A polyomino of 13 squares in the magnetic field B = 1.5

■ ■ · ·
■ ■ ■ ■
■ ■ ■ ·
■ ■ ■ ■

These unit squares have the origin at the picture's lower left corner. Bound the lowest eigenvalue λ₁ of the continuum (−i∇ − A)², with curl A = B and hard walls.

Bounds, including that on |A|, are rounded outwards (lower ones down, upper ones up). Percentages come from the printed bounds.

The flux is 1.5×13/2π = 3.10 quanta. Take A = B(−0.5y + 1, 0.5x − 1).

hull corner | A/B | squared
(0, 0) | (1, −1) | 2
(4, 0) | (1, 1) | 2
(4, 3) | (−0.5, 1) | 1.25
(2, 4) | (−1, 0) | 1
(0, 4) | (−1, −1) | 2

So |A| ≤ 1.42B, and by the triangle inequality no √λₙ moves faster than 1.42 per unit of B. If the bound so carried for level n exceeds Ritz value n − 1, Lehmann–Goerisch restores tight lower bounds below n. Each step thus spends at least one level. At B = 0, where Lehmann–Goerisch starts the chain from Liu's bound on a higher level, 1.9133 ≤ λ₁ ≤ 1.9135. Each row carries one bound to the next field, checks it against the Ritz value below it, and encloses λ₁ there.

at the old B | new B | carried bound | Ritz | λ₁
λ₂₂ ≥ 28.07 | 0.12 | (√28.07 − 0.1704)² ≥ 26.29 | λ₂₁ ≤ 26.08 | 1.915 to 1.916
λ₂₀ ≥ 25.42 | 0.18 | (√25.42 − 0.0852)² ≥ 24.56 | λ₁₉ ≤ 24.42 | 1.918 to 1.919
λ₁₈ ≥ 24.05 | 0.38 | (√24.05 − 0.284)² ≥ 21.34 | λ₁₇ ≤ 21.16 | 1.937 to 1.938
λ₁₆ ≥ 20.81 | 0.51 | (√20.81 − 0.1846)² ≥ 19.15 | λ₁₅ ≤ 19.03 | 1.955 to 1.957
λ₁₄ ≥ 18.72 | 0.59 | (√18.72 − 0.1136)² ≥ 17.74 | λ₁₃ ≤ 17.61 | 1.970 to 1.971
λ₁₃ ≥ 17.55 | 0.68 | (√17.55 − 0.1278)² ≥ 16.49 | λ₁₂ ≤ 16.32 | 1.988 to 1.990
λ₁₂ ≥ 16.28 | 0.81 | (√16.28 − 0.1846)² ≥ 14.82 | λ₁₁ ≤ 14.68 | 2.020 to 2.021
λ₁₁ ≥ 14.64 | 0.85 | (√14.64 − 0.0568)² ≥ 14.20 | λ₁₀ ≤ 14.07 | 2.031 to 2.032
λ₁₀ ≥ 14.02 | 0.96 | (√14.02 − 0.1562)² ≥ 12.87 | λ₉ ≤ 12.76 | 2.063 to 2.064
λ₉ ≥ 12.72 | 1.09 | (√12.72 − 0.1846)² ≥ 11.43 | λ₈ ≤ 11.36 | 2.105 to 2.106
λ₇ ≥ 11.03 | 1.21 | (√11.03 − 0.1704)² ≥ 9.927 | λ₆ ≤ 9.803 | 2.149 to 2.150
λ₆ ≥ 9.740 | 1.41 | (√9.740 − 0.284)² ≥ 8.047 | λ₅ ≤ 7.951 | 2.232 to 2.233
λ₅ ≥ 7.928 | 1.5 | (√7.928 − 0.1278)² ≥ 7.224 | λ₄ ≤ 6.812 | 2.27278 to 2.27293

After 13 steps with 1476 quintic functions (5.9 s), 2.27278 ≤ λ₁ ≤ 2.27293, a width of 0.042% of the magnetic shift, which is about 2.27293 − 1.9133 = 0.35963. Also 3.707 ≤ λ₂ ≤ 3.708 and 5.494 ≤ λ₃ ≤ 5.496. The Landau bound λ₁ ≥ B reaches 66% of λ₁, and the diamagnetic bound, which is the field-free 1.9133, reaches 84%. Uncertified, the field-free state has the position covariance C ≈ [0.305, −0.050; −0.050, 0.430], so its shift B² det C/tr C ≈ 0.394 in the best linear gauge is 1.10 times the true one.